Ground-state bootstrap of a Kerr oscillator with two- and four-photon driving

A bosonic mode a has, with no cut-off on the number of quanta,
  H = 0.25a†³a³ + 0.5a†²a² − 3a†a + 2(a†² + a²) − 0.1(a†⁴ + a⁴).
Bound its lowest eigenvalue E₀ on both sides.

Bounds, including derived ones, are rounded outwards (lower ones down, upper ones up). Widths and growth factors come from the printed numbers, and keep two significant digits.

Means are taken in a ground state, averaged over a → −a and complex conjugation, so they are real. The equation of motion is
  [a, H] = 0.75a†²a³ − 0.4a†³ + a†a² + 4a† − 3a
For y(m, n) = ⟨a†ᵐaⁿ⟩, stationarity is the recursion
  0.75(m − n) y(m + 2, n + 2) + 0.4n y(m + 3, n − 1) + 0.25(m − n)(3m + 3n + 1) y(m + 1, n + 1) − 0.4m y(m − 1, n + 3) + 0.6n(n − 1) y(m + 2, n − 2) − 4n y(m + 1, n − 1) + 0.25(m − n)(m² + mn + n² − m − n − 12) y(m, n) + 4m y(m − 1, n + 1) − 0.6m(m − 1) y(m − 2, n + 2) + 0.4n(n − 2)(n − 1) y(m + 1, n − 3) − 2n(n − 1) y(m, n − 2) + 2m(m − 1) y(m − 2, n) − 0.4m(m − 2)(m − 1) y(m − 3, n + 1) + 0.1n(n − 3)(n − 2)(n − 1) y(m, n − 4) − 0.1m(m − 3)(m − 2)(m − 1) y(m − 4, n) = 0
Some of its first cases, as ⟨[O, H]⟩ = 0, are
  O = a²: 1.5⟨a†²a⁴⟩ + 2.7⟨a†a³⟩ − 6.2⟨a²⟩ + 8⟨a†a⟩ + 4 = 0
  O = a†a³: 1.5⟨a†³a⁵⟩ + 0.4⟨a⁶⟩ + 5.3⟨a†²a⁴⟩ − 4⟨a⁴⟩ − 5.1⟨a†a³⟩ + 12⟨a†²a²⟩ − 2.4⟨a²⟩ + 12⟨a†a⟩ = 0
  O = a⁴: 3⟨a†²a⁶⟩ + 13⟨a†a⁵⟩ − 1.6⟨a†³a³⟩ + 16⟨a†a³⟩ − 7.2⟨a†²a²⟩ + 24⟨a²⟩ − 9.6⟨a†a⟩ − 2.4 = 0
  O = a†a⁵: 3⟨a†³a⁷⟩ + 0.4⟨a⁸⟩ + 19⟨a†²a⁶⟩ − 2⟨a†⁴a⁴⟩ − 4⟨a⁶⟩ + 13⟨a†a⁵⟩ + 20⟨a†²a⁴⟩ − 12⟨a†³a³⟩ + 40⟨a†a³⟩ − 24⟨a†²a²⟩ − 12⟨a†a⟩ = 0
No operator lowers the ground energy, so ⟨O†[H, O]⟩ ≥ 0:
  O = a: −0.75⟨a†³a³⟩ + 0.4⟨a⁴⟩ − ⟨a†²a²⟩ − 4⟨a²⟩ + 3⟨a†a⟩ ≥ 0
  O = a†: 0.75⟨a†³a³⟩ − 0.4⟨a⁴⟩ + 3.25⟨a†²a²⟩ + 4⟨a²⟩ − ⟨a†a⟩ − 3 ≥ 0
  O = a†a: 1.6⟨a⁴⟩ − 8⟨a²⟩ ≥ 0
  O = a²: −1.5⟨a†⁴a⁴⟩ + 0.8⟨a†a⁵⟩ − 3.5⟨a†³a³⟩ + 1.2⟨a⁴⟩ − 8⟨a†a³⟩ + 5⟨a†²a²⟩ − 4⟨a²⟩ ≥ 0
  O = a†²: 1.5⟨a†⁴a⁴⟩ − 0.8⟨a†a⁵⟩ + 15.5⟨a†³a³⟩ − 2.8⟨a⁴⟩ + 8⟨a†a³⟩ + 34⟨a†²a²⟩ + 20⟨a²⟩ + ⟨a†a⟩ − 10 ≥ 0

For a short certificate, H equals −12.65 + Σ v†Gv, where the positive pivots of G's Gaussian elimination show that it is a sum of squares:
  v = (a², a†a, a†², 1), G = [0.49814, −0.46026, −0.1, 2.449; −0.46026, 0.4266, 0.09276, −2.26627; −0.1, 0.09276, 0.02026, −0.49192; 2.449, −2.26627, −0.49192, 12.06848], pivots ≈ 0.50, 0.0013, 8.6×10⁻⁵, 0.014
    v†Gv = −0.1(a†⁴ + a⁴) − 0.3675(a†³a + a†a³) + 0.945a†²a² + 2.1426(a†² + a²) − 4.0249a†a + 12.109
  v = (a†a², a, a†), G = [0.25, −0.3475, 0.3675; −0.3475, 0.4839, −0.5101; 0.3675, −0.5101, 0.541], pivots ≈ 0.25, 8.8×10⁻⁴, 1.7×10⁻⁴
    v†Gv = 0.25a†³a³ + 0.3675(a†³a + a†a³) − 0.445a†²a² − 0.1426(a†² + a²) + 1.0249a†a + 0.541
So E₀ ≥ −12.65.

By themselves, squares O†O with O above degree 3 add nothing, since their leading terms can't cancel. They count in the rows that impose both ⟨O†O⟩ ≥ 0 and ⟨O†[H, O]⟩ ≥ 0. The table has the least and greatest ⟨H⟩ that the constraints allow, for all O up to a degree, from exactly checked semidefinite duals. The width between them is relative to 0.717, the best upper bound's gain over the best coherent state, whose energy is about −11.793.

constraints | free moments | lower | upper | width | seconds
squares only | 9 | −12.576 | none | — | 0.02
both, degree 3 | 12 | −12.576 | −7.851 | 6.6 | 0.08
both, degree 4 | 15 | −12.545 | −12.387 | 0.22 | 0.07
both, degree 5 | 18 | −12.5103615 | −12.495 | 0.021 | 0.1
both, degree 6 | 21 | −12.510359755 | −12.5004 | 0.014 | 0.2
both, degree 7 | 24 | −12.510359755 | −12.510359753 | 2.8×10⁻⁹ | 0.6

A trial state with 70 oscillator states gives E₀ ≤ −12.510359754. With constraints left out at degree 6, and a looser tolerance that alone can cost up to 8×10⁻⁹, each bound's distance from the opposite end of the best interval, [−12.510359755, −12.510359754], grows by the factor in brackets:

restriction | lower | upper
O above degree 3 only annihilates | −12.557 (×4.7×10⁷) | −12.065 (×45)
O above degree 3 has at most one creation operator | −12.5133 (×2.9×10⁶) | −12.443 (×6.8)
⟨O†[H, O]⟩ ≥ 0 only to degree 5, stationarity kept | −12.510359758 (×4.0) | −12.499 (×1.1)
⟨O†O⟩ only to degree 5 | −12.51036015 (×400) | −12.498 (×1.2)

With ⟨H⟩ at most the trial state's energy, the constraints bound other means, beside uncertified values.

mean of | certified at degree 6 | an optimum with squares only
a†a | [3.00482, 3.00483] | 3.00
a†²a² | [7.80576, 7.80577] | 7.78
a†² + a² | [−5.34905, −5.34904] | −5.34

The best coherent state, rounded to a = 1.6i, gives E₀ ≤ −11.759. On the Fock states |1⟩, |3⟩, |5⟩, |7⟩, |9⟩,
  H = [−3, 2√6, −0.2√30, 0, 0; 2√6, −4.5, 4√5, −0.2√210, 0; −0.2√30, 4√5, 10, 2√42, −1.2√21; 0, −0.2√210, 2√42, 52.5, 12√2; 0, 0, −1.2√21, 12√2, 135],
and the vector (−0.58, 1, −0.53, 0.16, −0.04) gives E₀ ≤ −12.498. The ratio ⟨a†²a²⟩/⟨a†a⟩² is in [0.8645, 0.8646], so the number distribution is narrower than Poisson's.